A one-dimensional cluster A₂B₂ with contact forces

The real line holds two bosons A of mass 1 and two bosons B of mass 3. H = Σpᵢ²/2mᵢ + Σgᵢⱼδ(xᵢ − xⱼ) over six pairs (ħ = 1), where g(AA) = −2, g(AB) = −4 and g(BB) = −1. Is A₂B₂ stable, and where is the bottom E of its spectrum?

Decimal bounds, including those on the margin of stability, are rounded outwards (lower ones down, upper ones up). Percentages come from the printed bounds.

A pair of reduced mass μ has the cusp exp(−κ|x|), with κ = −μg: κ(AA) = 2 × 1/2 = 1, κ(AB) = 4 × 3/4 = 3 and κ(BB) = 1 × 3/2 = 3/2. So A₂ is bound at −½ × 1 × 2 = −1, AB is bound at −½ × 3 × 4 = −6 and B₂ is bound at −½ × 3/2 × 1 = −3/4.

Hall–Post: the internal kinetic energy is the sum of the pairs' relative ones with weights (mᵢ + mⱼ)/8, and each weight divides that pair's energy. That gives E ≥ −1/(1/4) − 4 × 6/(1/2) − (3/4)/(3/4) = −53.

Barta: E is at least the least Hψ/ψ of any positive ψ. The product ψ of the six cusps cancels every δ, and decays in each gap at the rate a = Σκ of the pairs spanning it. With vᵢ = −∂ᵢ ln ψ/mᵢ, the four orderings up to reflection have
ordering | a | v | Hψ/ψ = −Σ½mv² | probability
AABB | 7, 12, 15/2 | −7, −5, 3/2, 5/2 | −49/2 − 25/2 − 27/8 − 75/8 = −199/4 | 595/2277
ABAB | 7, 17/2, 15/2 | −7, −1/2, 1, 5/2 | −49/2 − 3/8 − 1/2 − 75/8 = −139/4 | 280/759
ABBA | 7, 17/2, 7 | −7, −1/2, 1/2, 7 | −49/2 − 3/8 − 3/8 − 49/2 = −199/4 | 50/253
BAAB | 15/2, 17/2, 15/2 | −5/2, −1, 1, 5/2 | −75/8 − 1/2 − 1/2 − 75/8 = −79/4 | 392/2277
The least value, in AABB and ABBA, proves E ≥ −199/4 = −49.7500. The probabilities go as 1/Πa, halved for ABBA and BAAB with no separate mirror image, and averaging gives E ≤ −118561/3036 ≤ −39.0517.

The v need not be a gradient. Squaring ∂ᵢ + mᵢvᵢ proves E ≥ −max Σ½mv² whenever the separation speeds of two neighbours, before and after their exchange, add up to at least −2g: 4 for AA, 8 for AB and 2 for BB. The optimum rounds to this, with v reversed and negated in mirror images.
ordering | v | Σ½mv²
AABB | −6.39, −4.39, 1.3, 2.3 | 40.5221
ABAB | −6.68, −1.31, 1, 3.19 | 40.6495
ABBA | −6.31, −0.5, 0.5, 6.31 | 40.5661
BAAB | −3.63, −1, 1, 3.63 | 40.5307
In ABAB, for instance, AB has 5.37 + 2.63 = 8 with BAAB, BA has 2.31 + 5.69 = 8 with AABB and AB has 2.19 + 5.81 = 8 with ABBA. Hence E ≥ −40.6495.

For an upper bound, let the rate in a gap depend freely on the two groups that it separates: a = 6.6 for A–AB₂, 8.6 for B–A₂B, 11.4 for A₂–B₂ and 9.4 for AB–AB.
ordering | probability | v | Σ½mv² | contacts Σga
AABB | 0.2883 | −6.6, −4.8, 14/15, 43/15 | 46.93 | −13.2 − 45.6 − 8.6 = −67.4
ABAB | 0.3497 | −6.6, −14/15, 0.8, 43/15 | 35.73 | −26.4 − 37.6 − 34.4 = −98.4
ABBA | 0.2278 | −6.6, −14/15, 14/15, 6.6 | 46.17 | −26.4 − 9.4 − 26.4 = −62.2
BAAB | 0.1342 | −43/15, −0.8, 0.8, 43/15 | 25.29 | −34.4 − 18.8 − 34.4 = −87.6
The unrounded entries give E ≤ −39.8254, and sums of 3, 8 and 24 such functions, with identical particles told apart and then symmetrized, give −39.9924, −40.0732 and −40.0885 (1.4 s).

Against E ≤ −40.0885, relative gaps are 32% for Hall–Post, 24% for Barta and 1.2% for the unrounded v, whose bound is −40.5758 (10 ms). Uncertified, the optimum's multipliers (and the trial state) give probability 0.328 (0.347) to ABAB, 0.322 (0.302) to AABB and 0.249 (0.231) to ABBA, the trial state's three likeliest orderings, while ⟨δ⟩ is 3.25 (3.20) for AA, 4.40 (4.33) for AB and 4.17 (4.47) for BB.

The same bound on the fragments gives thresholds of at least −16.8534 for A + AB₂, −16 for B + A₂B, −12 for AB + AB and −7/4 for A₂ + B₂. So A₂B₂ is stable, by at least 23.2351, or about 58% of |E|.